A moment hierarchy for spins 1/2 on a polyhedron of 6 triangles, 6 pentagons and 6 hexagons

All 26 sites have spin s = 1/2. H = Σ J Sᵢ·Sⱼ over 42 bonds:
J = 1 on the path 1–2–…–26, 1–5, 1–12, 2–14, 3–25, 4–7, 5–7, 6–10, 8–26, 9–20, 11–18, 13–16, 14–16, 15–24, 17–23, 19–22, 20–22, 21–26
It has 6.7×10⁷ states and 6 site symmetries. Enclose its ground-state energy E₀.

Bounds are rounded outwards (lower ones down, upper ones up). Gaps and percentages come from the printed bounds.

Luttinger–Tisza. As a matrix, J + diag(μ) ⪰ 0 for μ = 2.5 on {1,2,8,9,17,23}, 2.83 on {3,10,12,18,24,26}, 2.27 on {4,6,13,15,19,21}, 2.29 on {5,7,14,16,20,22} and 3.01 on {11,25}. Then H + ½Σ μSᵢ² is a sum of squares, and E₀ ≥ −½Σ μ s(s+1) = −½(6×2.5×0.75 + 6×2.83×0.75 + 6×2.27×0.75 + 6×2.29×0.75 + 2×3.01×0.75) ≥ −24.510. With s² instead, unentangled states have ⟨H⟩ ≥ −8.170.

Or split H into solvable pieces and their symmetry images, and add up the minima. S(A) sums the spins on the sites A:
  S₃·S(2,4,25) ≥ −(1/2)×(3/2 + 1) = −1.25 [6 images]
  0.5 S₅·S(1,4,6) ≥ −0.5×(1/2)×(3/2 + 1) = −0.625 [6 images]
  0.5 S₁·S(2,5) ≥ −0.5×(1/2)×(1 + 1) = −0.5; likewise S₂·S(1,14), S₈·S(7,9), S₉·S(8,20), S₁₇·S(16,23) and S₂₃·S(17,22)
  0.25 S(4,5,7)² ≥ 0.25×(1/2)×(3/2) = 0.1875; likewise S(5,6,7)², S(13,14,16)², S(14,15,16)², S(19,20,22)² and S(20,21,22)²
Pairs in several pieces get their full J: 2×0.5 = 1 on 1–2, 1–5, 4–5, 4–7, 5–7 (and pairs equivalent by symmetry). Subtract the squares' s(s+1) terms, 4.5×0.75 = 3.375. So E₀ ≥ −6×1.25 − 6×0.625 − 6×0.5 + 6×0.1875 − 3.375 = −16.5. Luttinger–Tisza's optimum would make S₃·S(2,4,25) ≈ −2.12, below its minimum.

Singlets on 1–12, 2–14, 3–25, 4–7, 5–6, 8–26, 9–10, 11–18, 13–16, 15–24, 17–23, 19–22, 20–21 give E₀ ≤ −13×0.75 = −9.75.

Matrix-product states of spin 0 keeping 10, 30, 100 and 300 multiplets (14 s) certify E₀ ≤ −12.814, −13.067, −13.126 and −13.128. From below, minimize ⟨H⟩ over moments that obey ⟨O†O⟩ ≥ 0 for O in a growing span of operators, and two commutator conditions that any ground state meets. Quadratics are Sᵢ·Sⱼ, Sᵢ×Sⱼ and the symmetric traceless tensors SᵢᵃSⱼᵇ. Gaps are relative to the best trial energy, −13.128:
  the identity and the 26 spins, which is Luttinger–Tisza with the best μ (61 moments, <0.1 s): E₀ ≥ −24.483, gap 86%
  + quadratics on the 42 bonds (472 moments, 0.3 s): E₀ ≥ −14.495, gap 10%
  + ⟨[H, Sᵢ·Sⱼ×Sₖ]⟩ = 0 on connected sites, where it needs no new moments (472 moments, 0.3 s): E₀ ≥ −14.494, gap 10%
  + ⟨[O†, [H, O]]⟩ ≥ 0 on bonds (482 moments, 0.5 s): E₀ ≥ −14.126, gap 7.6%
So −0.5434 ≤ E₀/26 ≤ −0.5049. Entanglement gains at least −8.17 + 13.128 = 4.958, and the enclosure's width, 0.998, is 20% of that.

The quadratics gain 9.988 in reaching −14.495. That bound barely changes without Sᵢ·Sⱼ, falls to −16.115 (16% of the gain lost) without Sᵢ×Sⱼ and barely changes without the tensors.

Uncertified mean ⟨Sᵢ·Sⱼ⟩ in the last relaxation (trial state in brackets), for 54 of the 325 pairs:
  distance 1: −0.341 (−0.324) on 3 pairs like 1–2, −0.388 (−0.332) on 6 pairs like 1–5, −0.363 (−0.360) on 6 pairs like 1–12, −0.382 (−0.336) on 6 pairs like 3–4, −0.380 (−0.367) on 6 pairs like 3–25, −0.300 (−0.149) on 6 pairs like 4–5, −0.393 (−0.498) on 6 pairs like 4–7
  distance 2: 0.072 (0.109) on 6 pairs like 1–3
  distance 3: −0.143 (−0.124) on 3 pairs like 1–8
  distance 4: 0.201 (0.137) on 6 pairs like 1–9
The pieces' gap of 26% arises as the trial state's unrounded correlations give S₃·S(2,4,25) ≈ −1.06 against −1.25, 0.5 S₅·S(1,4,6) ≈ −0.49 against −0.625, 0.5 S₁·S(2,5) ≈ −0.33 against −0.5 and 0.25 S(4,5,7)² ≈ 0.25 against 0.1875.

With ⟨H⟩ at most the trial energy, quadratics and commutators certify that in any ground state ⟨Sᵢ·Sⱼ⟩, averaged over the 6 pairs like 4–5, is in [−0.639, 0.189], which leaves its sign open. Likewise S(S+1) ≤ 23, so the total spin is at most 4.